An acceptor in a cubic valence band without spin–orbit coupling

The Luttinger parameters are γ₁ = 1, γ₂ = 0.05 and γ₃ = 0.1. With spin-1 matrices J, in effective atomic units, H = 0.6p² − 0.15Σ_a p_a²J_a² − 0.3Σ_(a<b) p_ap_b(J_aJ_b + J_bJ_a) − 1/r. Enclose E, the lowest level with F_z = L_z + J_z ≡ 0 mod 4 and even parity, in the 3D continuum.

Bounds, including intermediate ones, are rounded outwards (lower ones down, upper ones up); even an exact value may get a small safety margin. Gaps and percentages come from the printed numbers.

The bands' inverse masses are 0.9 and 1.2 along [001], and 0.8 and 1.4 along [111]. The kinetic energy is ½p·Gp for a 9×9 matrix G, whose symmetric choice has eigenvalues 0.6 (×3), 0.9 (×2), 1.2 (×3) and 1.8. The momenta commute, so 0.15iε_abc J_c can be added to G_ab for free, which makes them 0.75 (×5), 1.05 (×3) and 2.1.

The kinetic energy is at least 0.3745p², and the sector's lowest Coulomb level has n = 1, so E ≥ −1/(2·0.749·1²) ≥ −0.6676. From above, the trial function e^(−λr) with nℓ, m, spin = 1s, 0, 0 has ⟨H⟩ = 0.5λ² − λ, and λ = 1 gives E ≤ −0.5.

To prove E ≥ ε, show that H − ε has no negative eigenvalue. For a share t of the kinetic energy, write H − ε = [t(p² + λ²)/2 − 1/r] + W. The bracket is diagonal in the Sturmians, which are Coulomb functions with the common exponent λ and ⟨1/r⟩ = 1. Its entries are tλn − 1, with n = radial nodes + ℓ + 1, so only the first few are negative. W is a sum of squares ‖Xψ‖². Projecting each Xψ on a few Sturmians can only lower it, and leaves a finite matrix (Bazley–Fox).

Take t = 0.74, λ = 1.25 and ε = −0.5782, so that W = ½p·(G − 0.74)p + 0.000075. Drop the last term, which is positive. Let c₁ to c₁₀ be ψ's coefficients on (nℓ, m, spin) = (1s, 0, 0), (2s, 0, 0), (3s, 0, 0), (3d, 1, −1), (3d, 0, 0), (3d, −1, 1), (4s, 0, 0), (4d, 1, −1), (4d, 0, 0), (4d, −1, 1). The bracket is nonnegative on all others, and on these it gives
  −0.075c₁² + 0.85c₂² + 1.775c₃² + 1.775c₄² + 1.775c₅² + 1.775c₆² + 2.7c₇² + 2.7c₈² + 2.7c₉² + 2.7c₁₀².
Projected on n ≤ 3, the term in p·(G − t)p adds
  0.1463(c₁ + (√2/3)c₂ − (√3/3)c₃ + (10√2/13)c₄ − (10√6/39)c₅ + (10√2/13)c₆ − (1/3)c₇ + (10√3/39)c₈ − (10/39)c₉ + (10√3/39)c₁₀)²
  + 0.1625(c₂ − (√2/2)c₇ + (5√6/13)c₈ − (5√2/13)c₉ + (5√6/13)c₁₀)²
  + 0.05942(c₄ − 1.051c₅ − 0.07282c₆ + (√6/6)c₈ − 0.4291c₉ − 0.02973c₁₀)²
  + 0.1467(c₅ − 0.4568c₆ + (√6/6)c₉ − 0.1865c₁₀)²
  + 0.02850(c₆ + (√6/6)c₁₀)²
  + 0.04952(c₈ − 1.051c₉ − 0.07282c₁₀)²
  + 0.1222(c₉ − 0.4568c₁₀)²
  + 0.02375(c₁₀)².
The sum has the diagonal 0.0713, 1.05, 1.82, 2.01, 2.05, 2.01, 2.80, 2.93, 2.97, 2.93. Eliminating c₁₀ down to c₁ gives the pivots 2.93, 2.96, 2.91, 2.79, 2.00, 2.03, 1.98, 1.81, 1.01, 0.039. With no negative pivots, E ≥ −0.5782.

Now every square is projected on n ≤ N + 1 and ℓ ≤ max ℓ + 1. The upper bound is Rayleigh–Ritz's on n ≤ N, with its own λ, and both are checked in interval arithmetic.
N | max ℓ | functions | λ | t | lower | upper | gap/binding | seconds, given λ
1 | 0 | 1 | 1.2 | 0.74 | −0.551 | −0.500 | 0.097 | 0.07
2 | 1 | 2 | 1.2 | 0.74 | −0.537 | −0.500 | 0.071 | 0.07
3 | 2 | 6 | 1.2 | 0.73 | −0.5298 | −0.5216 | 0.016 | 0.09
5 | 4 | 21 | 1.2 | 0.72 | −0.5256 | −0.52284 | 0.0053 | 0.08
7 | 5 | 43 | 1.2 | 0.72 | −0.5243 | −0.52311 | 0.0023 | 0.1
10 | 6 | 112 | 1.2 | 0.72 | −0.52364 | −0.523154 | 9.3e-4 | 0.1
14 | 7 | 192 | 1.2 | 0.72 | −0.52337 | −0.523171 | 3.8e-4 | 0.3
20 | 8 | 468 | 1.2 | 0.72 | −0.523248 | −0.523174 | 1.4e-4 | 0.8
24 | 9 | 600 | 1.2 | 0.72 | −0.523219 | −0.523174 | 8.6e-5 | 2
The binding energy obeys 0.523174 ≤ −E ≤ 0.523219, and relative gaps use its lower end. The earlier lower bounds fall short of the best upper one by 28% (G's least eigenvalue) and 11% (the worked projection).

Keeping only the lowest angular momenta, at N = 14 and the same λ, with t searched afresh:
max ℓ | its weight in ψ at N = 24 (uncertified) | lower | upper
0 | 0.98095 | −0.5264 | −0.499
2 | 0.01895 | −0.52340 | −0.52298
4 | 1.0e-4 | −0.52337 | −0.523167

The best Ritz function's moments (uncertified), with the first trial's in brackets, are ⟨1/r⟩ ≈ 1.05 (1.00), ⟨r⟩ ≈ 1.44 (1.50), ⟨p²⟩ ≈ 1.14 (1.00) and ⟨J_z²⟩ ≈ 0.0167 (0).

Other levels, bounded the same way:
sector | level | lower | upper | level − E ≥ | ≤
F_z ≡ 1 mod 4, even | 1 | −0.52329 | −0.52317 | −0.00012 | 0.00005
F_z ≡ 1 mod 4, odd | 1 | −0.14965 | −0.14964 | 0.37352 | 0.37358
F_z ≡ 0 mod 4, odd | 1 | −0.14965 | −0.14964 | 0.37352 | 0.37358

Varying a factor on γ₂ and γ₃:
factor | binding at least | at most
0.3 | 0.50217 | 0.50227
0.6 | 0.50848 | 0.50859
0.9 | 0.51881 | 0.51892
1 | 0.52317 | 0.52322